Building Bazley's bound for ¹Σ⁺, ³Σ⁺ and ³Π in FLi¹⁰⁺ at R = 0.5 bohr

Two electrons move in the continuum around fixed nuclei: F and Li are a distance R apart, where R = 0.5. In atomic units Ĥ = h₁ + h₂ + 1/r₁₂, with h = −∇²/2 − 9/r_F − 3/r_Li. Energies omit the nuclear repulsion, 27/0.5 = 54. The point group is C∞v, of whose rotations about the z axis only multiples of 45° are used to sort the states. In each of the sectors ¹Σ⁺ (totally symmetric), ³Σ⁺ and ³Π (transforming like x), the levels are E₀ ≤ E₁ ≤ …, with each multiplet counted once. Which configurations carry the lower bound on E₀?

Bounds are rounded outwards (lower ones down, upper ones up). Gaps and percentages come from the printed numbers.

The states of h below −3.6 are counted by the eigenvalues above 1 of its Birman–Schwinger kernel. Expanding that in 1300 Sturmians, with a bound on the rest, shows that eigenvalue number 31 is at most 0.932, so there are only 30: 10×σ + 6×π + 3×δ + φ. Gaussian orbitals |i⟩ approximate those, and 6×σ + 3×π + δ more, marked °, allow for correlation. Bounds on their residuals prove h ≥ Σ eᵢ|i⟩⟨i| − 3.6(1 − P), where P projects on all 44. These are the main ones used below, with their radius about the centre of charge, their mean inverse distance from each kind of centre (which shows where they sit) and their e:

orbital | √⟨r²⟩ | ⟨1/r_F⟩ | ⟨1/r_Li⟩ | e
1σ | 0.225 | 8.97 | 2.04 | −46.566
2σ | 0.472 | 2.52 | 4.00 | −19.716
1π | 0.549 | 2.43 | 1.73 | −14.982
3σ | 0.697 | 2.40 | 1.23 | −13.657
4σ | 0.83 | 1.62 | 1.84 | −8.961
5σ | 1.1 | 1.20 | 1.48 | −8.268
2π | 0.93 | 1.34 | 1.40 | −8.138
3π | 1.3 | 1.16 | 0.94 | −7.083
6σ | 1.4 | 1.13 | 0.74 | −6.577
7σ | 1.7 | 0.86 | 0.95 | −4.891
9σ | 2.0 | 0.70 | 0.79 | −4.585
5π | 1.9 | 0.75 | 0.77 | −4.545
6π | 2.2 | 0.67 | 0.58 | −4.109
10σ | 2.4 | 0.66 | 0.48 | −3.871
11σ° | 1.2 | 1.72 | 1.80 | −2.063
7π° | 1.3 | 1.88 | 1.24 | −1.175
12σ° | 1.2 | 2.04 | 2.08 | −0.853
9π° | 0.39 | 5.98 | 2.05 | 16.757
16σ° | 0.34 | 14.32 | 2.02 | 34.329

Without repulsion a configuration has its bare energy, the sum of its e. A state with an electron outside P is only known to lie above −46.566 − 3.6 = −50.166, a ceiling on every bound from these orbitals. Bazley's projection restores part of the repulsion: by Cauchy–Schwarz, 1/r₁₂ is at least the operator that is (Q r₁₂ Q)⁻¹ on a set Q of configurations and 0 elsewhere, so that replacement lowers every level. A bound is set either by an eigenvalue of the matrix inside Q or by something left outside. Q starts from the lowest configuration. Each later step adds the lowest one outside if that holds the bound down, and otherwise the one that gains most at that step. The first few give a certificate: with their bare energies D on a diagonal and a rounded matrix M ≥ Q r₁₂ Q, completing squares in D + M⁻¹ − x leaves as many negative ones as there are eigenvalues below x. That is done with the exact M⁻¹ and shown rounded, without terms under 0.0005, and rounding M and x can leave it a little below the table's row for the same configurations. The conclusions use each table's last row, and not these short certificates.

¹Σ⁺ has 16·17/2 (σ⊗σ) + 9·10/2 (π⊗π) + 4·5/2 (δ⊗δ) + 1·2/2 (φ⊗φ) = 192 configurations. From above, 128 correlated Gaussians give −87.6739, which leaves 5.4581 to recover from bare (1σ)².

added to Q | its bare energy | bound set by | E₀ ≥ | recovered
(1σ)² | −46.566 − 46.566 = −93.132 | Q's matrix | −89.035 | 75.1%
1σ 3σ | −46.566 − 13.657 = −60.223 | Q's matrix | −88.940 | 76.8%
1σ 16σ° | −46.566 + 34.329 = −12.237 | Q's matrix | −88.829 | 78.8%
1σ 2σ | −46.566 − 19.716 = −66.282 | Q's matrix | −88.756 | 80.2%
1σ 12σ° | −46.566 − 0.853 = −47.419 | Q's matrix | −88.700 | 81.2%
1σ 6σ | −46.566 − 6.577 = −53.143 | Q's matrix | −88.648 | 82.2%
1σ 10σ | −46.566 − 3.871 = −50.437 | Q's matrix | −88.601 | 83.0%
all 192 |  | Q's matrix | −88.078 | 92.6%

For the first three, with x = −88.847:

rows of M | rows of M⁻¹, to four decimals | diagonal of D + M⁻¹ − x
0.245  −0.060  −0.038 | 4.2986  0.4664  0.6621 | 0.0136
−0.060  0.614  −0.043 | 0.4664  1.6972  0.3274 | 30.3212
−0.038  −0.043  0.277 | 0.6621  0.3274  3.7518 | 80.3618

The quadratic form is about 80.362(v₃ + 0.008v₁ + 0.004v₂)² + 30.320(v₂ + 0.015v₁)² + 0.0010v₁². Outside Q nothing is below 1σ 2σ at −66.282, so E₀ ≥ −88.847, against the table's −88.829.

³Σ⁺ has 16·15/2 (σ⊗σ) + 9·8/2 (π⊗π) + 4·3/2 (δ⊗δ) = 162 configurations. From above, 256 correlated Gaussians give −64.2169, which leaves 2.0651 to recover from bare 1σ 2σ.

added to Q | its bare energy | bound set by | E₀ ≥ | recovered
1σ 2σ | −46.566 − 19.716 = −66.282 | Q's matrix | −64.478 | 87.4%
1σ 5σ | −46.566 − 8.268 = −54.834 | Q's matrix | −64.446 | 88.9%
1σ 4σ | −46.566 − 8.961 = −55.527 | Q's matrix | −64.426 | 89.9%
1σ 11σ° | −46.566 − 2.063 = −48.629 | Q's matrix | −64.411 | 90.6%
1σ 7σ | −46.566 − 4.891 = −51.457 | Q's matrix | −64.394 | 91.4%
1σ 9σ | −46.566 − 4.585 = −51.151 | Q's matrix | −64.382 | 92.0%
2σ 3σ | −19.716 − 13.657 = −33.373 | Q's matrix | −64.369 | 92.6%
all 162 |  | Q's matrix | −64.241 | 98.8%

For the first three, with x = −64.433:

rows of M | rows of M⁻¹, to four decimals | diagonal of D + M⁻¹ − x
0.556  −0.109  −0.079 | 1.8555  0.1730  0.1619 | 0.0065
−0.109  1.098  0.076 | 0.1730  0.9327  −0.0694 | 10.5317
−0.079  0.076  0.824 | 0.1619  −0.0694  1.2355 | 10.1415

The quadratic form is about 10.532(v₂ + 0.016v₁ − 0.007v₃)² + 10.141(v₃ + 0.016v₁)² + 0.0010v₁². Outside Q nothing is below 1σ 3σ at −60.223, so E₀ ≥ −64.433, against the table's −64.426.

³Π has 16·9 (σ⊗π) + 9·4 (π⊗δ) + 4·1 (δ⊗φ) = 184 configurations. From above, 256 correlated Gaussians give −59.4343, which leaves 2.1137 to recover from bare 1σ 1π.

added to Q | its bare energy | bound set by | E₀ ≥ | recovered
1σ 1π | −46.566 − 14.982 = −61.548 | Q's matrix | −59.741 | 85.5%
1σ 3π | −46.566 − 7.083 = −53.649 | Q's matrix | −59.686 | 88.1%
1σ 7π° | −46.566 − 1.175 = −47.741 | Q's matrix | −59.660 | 89.3%
1σ 6π | −46.566 − 4.109 = −50.675 | Q's matrix | −59.627 | 90.9%
1σ 9π° | −46.566 + 16.757 = −29.809 | Q's matrix | −59.607 | 91.8%
1σ 2π | −46.566 − 8.138 = −54.704 | Q's matrix | −59.589 | 92.7%
1σ 5π | −46.566 − 4.545 = −51.111 | Q's matrix | −59.576 | 93.3%
all 184 |  | Q's matrix | −59.464 | 98.6%

For the first three, with x = −59.664:

rows of M | rows of M⁻¹, to four decimals | diagonal of D + M⁻¹ − x
0.554  −0.147  −0.069 | 1.8968  0.2631  0.1763 | 0.0128
−0.147  1.175  −0.172 | 0.2631  0.9096  0.1748 | 6.9246
−0.069  −0.172  0.999 | 0.1763  0.1748  1.0433 | 12.9663

The quadratic form is about 12.966(v₃ + 0.014v₁ + 0.013v₂)² + 6.922(v₂ + 0.038v₁)² + 0.0006v₁². Outside Q nothing is below 1σ 2π at −54.704, so E₀ ≥ −59.664, against the table's −59.660.

Taking out of the full Q every configuration with an orbital of one symmetry lowers the bounds by:

orbitals | ¹Σ⁺ | ³Σ⁺ | ³Π
σ | 5.054 (to bare (1σ)²) | 2.041 (to bare 1σ 2σ) | 2.084 (to bare 1σ 1π)
π | 0.163 | 0.021 | 2.084 (to bare 1σ 1π)
δ | 0.002 | under 0.001 | 0.024
φ | under 0.001 | unused | under 0.001

The full bounds took 24 s. In the vector that attains each (uncertified), the slack comes from the projected repulsion and from replacing h by e. Those two parts reach from the unrounded bound up to that vector's own true energy, and so need not add up to the gap to the Gaussians' upper bound. That gap is also given relative to the ionization energy (the ion's ground energy, from a separate trial function, less this level's upper bound: −46.560 + 87.673 = 41.113 for ¹Σ⁺, −46.560 + 64.216 = 17.656 for ³Σ⁺, −46.560 + 59.434 = 12.874 for ³Π).

sector | leading weights | true − projected repulsion | ⟨h₁ + h₂⟩ − bare | gap
¹Σ⁺ | (1σ)² 0.997, 1σ 3σ 0.00070, 1σ 2σ 0.00069 | 5.3602 − 4.9579 = 0.4023 | 0.0179 | 0.4041 (0.98%)
³Σ⁺ | 1σ 2σ 0.997, 1σ 5σ 0.00075, 1σ 4σ 0.00065 | 2.0234 − 2.0075 = 0.0159 | 0.0105 | 0.0241 (0.14%)
³Π | 1σ 1π 0.994, 1σ 3π 0.0031, 1σ 2π 0.0011 | 2.0503 − 2.0283 = 0.0220 | 0.0100 | 0.0297 (0.23%)